Weighted cluster bounds for the spinless model with two repulsions on the trimerized chain at n = 1/2

Spinless fermions move on an infinite one-dimensional lattice with sites A, B and C in each cell. Each cell's bonds, with the far end's cell offset in brackets, are of four types:
  α (in trimers): A–B, B–C, with t = 1, V = 2
  β (between trimers): C–A(1), with t = 0.7, V = 1.4
  γ (farther pairs): A–C, with t = 0, V = 0.5
  δ (farther pairs): B–A(1), C–B(1), with t = 0, V = 0.5
Each site has four bonds.

  H = Σ_bonds [−t T_ij + V q_i q_j],

with T_ij = c†_i c_j + h.c. and q_i = n_i − ½. There are n = 1/2 fermions per site, or 3/2 per cell, and e is the ground-state energy per site. How well do clusters of 2 to 14 sites bound e from below?

Bounds are rounded outwards (lower ones down, upper ones up). Unless stated otherwise, gaps and percentages come from the printed numbers.

Single bonds. First write H as a sum of two-site operators h.
  α, 2 per cell (1 = A, 2 = B): h = −T_12 + 2 q_1 q_2. With N = 0 to 2 fermions the lowest levels are 0.5, −1.5 and 0.5.
  β, 1 per cell (1 = C, 2 = A): h = −0.7 T_12 + 1.4 q_1 q_2. The levels are 0.35, −1.05 and 0.35.
  γ, 1 per cell (1 = A, 2 = C): h = 0.5 q_1 q_2. The levels are 0.125, −0.125 and 0.125.
  δ, 2 per cell (1 = B, 2 = A): the same h as γ.
The minima add, so e ≥ [2 × (−1.5) − 1.05 − 0.125 + 2 × (−0.125)]/3 = −1.4750.

Upper bounds come from trial states. Uncorrelated sites, filled at random, have energy 0. A Hartree–Fock state in a doubled cell (densities that differ by up to 0.32 on equivalent sites) gives e ≤ −0.76712. Matrix-product states of bond dimension 16, 40 and 100 give e ≤ −0.78182, −0.78190 and −0.78191. A gap is the distance from a lower bound to −0.78191, relative to the energy 0.78191 gained over the uncorrelated sites.

Anderson's clusters. Averaging a ground state over the lattice's symmetries keeps its energy and gives equivalent terms equal means. The equivalent sites are A ~ C. So if a cluster operator h has the same total coefficient, for each type of term, as one cell of H, then 3e = ⟨h⟩, which is at least the lowest level λ of h over all sectors of particle number. Particle–hole symmetry makes a chemical potential unnecessary. A cluster's means refer to the lowest state of h, or to a mixture if there are several. Several clusters (I, II, …) may share h, and then their λ add. In equal sharing, each of them counts once for every symmetric copy that it has per cell. The table gives the lower bound on e when each total is shared equally, and when the shares are optimized. Sites are named by position, so B1 is site B of cell 1.
row | sites | shape | bonds | largest sector | equal weights | optimized | gap | seconds
(a) | B0 C0 A1; A0 B0 C0 | triangle; triangle | 1α 1β 1δ; 2α 1γ | 3 | −0.88480 | −0.86921 | 11% | <0.1
(b) | A0 B0 C0 A1 | two triangles | 2α 1β 1γ 1δ | 6 | −0.92015 | −0.86921 | 11% | <0.1
(c) | A0 B0 C0 A1 B1 | three triangles | 3α 1β 1γ 2δ | 10 | −0.84250 | −0.81962 | 4.8% | <0.1
(d) | A0 B0 C0 A1 B1 C1 | four triangles | 4α 1β 2γ 2δ | 20 | −0.89820 | −0.81962 | 4.8% | <0.1
(e) | B0 C0 A1 B1 C1 A2 B2 | five triangles | 4α 2β 1γ 4δ | 35 | −0.86662 | −0.80545 | 3.0% | <0.1
(f) | A0 B0 C0 A1 B1 C1 A2 B2 | six triangles | 5α 2β 2γ 4δ | 70 | −0.85044 | −0.80178 | 2.5% | 0.3
(g) | A0 B0 C0 A1 B1 C1 A2 B2 C2 | seven triangles | 6α 2β 3γ 4δ | 126 | −0.82005 | −0.79385 | 1.5% | 0.2
(h) | B0 C0 A1 B1 C1 A2 B2 C2 A3 B3 | eight triangles | 6α 3β 2γ 6δ | 252 | −0.85706 | −0.79579 | 1.8% | 0.4
(i) | A0 B0 C0 A1 B1 C1 A2 B2 C2 A3 B3 C3 | ten triangles | 8α 3β 4γ 6δ | 924 | −0.81885 | −0.79101 | 1.2% | 1
(j) | A0 B0 C0 A1 B1 C1 A2 B2 C2 A3 B3 C3 A4 B4 | twelve triangles | 9α 4β 4γ 8δ | 3432 | −0.81874 | −0.78840 | 0.83% | 16
With equal weights (b), (d), (e), (f) and (h) each lose to some smaller cluster. Optimized, (e) with 7 sites beats every equal-weight row.

Number the sites as listed, from 1. Row (a) has bonds α 12, β 23, δ 13 in I and α 12 23, γ 13 in II. Its optimized weights round to
  h on I = −0.59 T_12 − 0.7 T_23 + 1.75 q_1 q_2 + 1.4 q_2 q_3 + q_1 q_3.
  h on II = −1.41(T_12 + T_23)/2 + 2.25(q_1 q_2 + q_2 q_3)/2 + 0.5 q_1 q_3.
With 0, 1, 2, … fermions the lowest levels are about 1.04, −1.317, −1.317, 1.04 on I; 0.69, −1.290, −1.290, 0.69 on II. The proved minima give e ≥ [−1.31719 − 1.29044]/3 = −0.86921.

Row (c) has bonds α 12 23 45, β 34, γ 13, δ 24 35. Its optimized weights round to
  h = −0.75 T_12 − 0.87 T_23 − 0.38 T_45 − 0.7 T_34 + 0.81 q_1 q_2 + 2.53 q_2 q_3 + 0.66 q_4 q_5 + 1.4 q_3 q_4 + 0.5 q_1 q_3 + 0.69 q_2 q_4 + 0.31 q_3 q_5.
The levels are about 1.72, −1.60, −2.459, −2.459, −1.60, 1.72. The proved minimum gives e ≥ −2.45886/3 = −0.81962.

Row (g) has bonds α 12 23 45 56 78 89, β 34 67, γ 13 46 79, δ 24 35 57 68. In its certificate, h is the sum over rows of the coefficient times the average of the operators.
operators | equal share | mean at equal shares (uncertified) | optimized coefficient, rounded
T_ij on α bonds, total −2:
  T_12, T_89 | 1/3 | 0.86 | −0.33
  T_23, T_78 | 1/3 | 0.44 | −0.5
  T_45, T_56 | 1/3 | 0.58 | −1.17
q_i q_j on α bonds, total 4:
  q_1 q_2, q_8 q_9 | 1/3 | −0.20 | 0.43
  q_2 q_3, q_7 q_8 | 1/3 | −0.08 | 1.37
  q_4 q_5, q_5 q_6 | 1/3 | −0.11 | 2.2
q_i q_j on γ bonds, total 0.5:
  q_1 q_3, q_7 q_9 | 2/3 | 0.04 | 0.25
  q_4 q_6 | 1/3 | 0.02 | 0.25
q_i q_j on δ bonds, total 1:
  q_2 q_4, q_6 q_8 | 1/2 | 0.02 | 0.48
  q_3 q_5, q_5 q_7 | 1/2 | 0.03 | 0.52
The terms that leave no choice add −0.7(T_34 + T_67)/2 + 1.4(q_3 q_4 + q_6 q_7)/2.
The levels are about 1.72, −0.41, −1.49, −2.18, −2.382, −2.382, −2.18, −1.49, −0.41, 1.72. The proved minimum gives e ≥ −2.38154/3 ≥ −0.79385. Equal weights let ⟨T_12⟩ exceed ⟨T_23⟩ by 0.42, and the optimum brings both to about 0.66.

Reweighting (g) gains 0.02620, or 69% of its gap at equal weights. By the unrounded bounds of separate runs, reweighting only q_i q_j gives 88% of that gain and only T_ij gives 86%.

The gap 0.01194 of (g) splits among the terms of H by the difference of their uncertified means:
term | coefficient per site | mean in the bound | in the best trial state | part of the gap
T_ij on α bonds | −2/3 | 0.6564 | 0.6537 | 0.0018
T_ij on β bonds | −7/30 | 0.5672 | 0.5354 | 0.0074
q_i q_j on α bonds | 4/3 | −0.1395 | −0.1398 | −0.0004
q_i q_j on β bonds | 7/15 | −0.1131 | −0.1054 | 0.0036
q_i q_j on γ bonds | 1/6 | 0.0379 | 0.0387 | 0.0001
q_i q_j on δ bonds | 1/3 | 0.0258 | 0.0239 | −0.0006

Result: −0.78840 ≤ e ≤ −0.78191, a gap of 0.83%. The lower bound comes from row (j), by a separate certificate that is not shown. The best mean-field energy found, −0.76712, is too high by 0.01479 to 0.02128.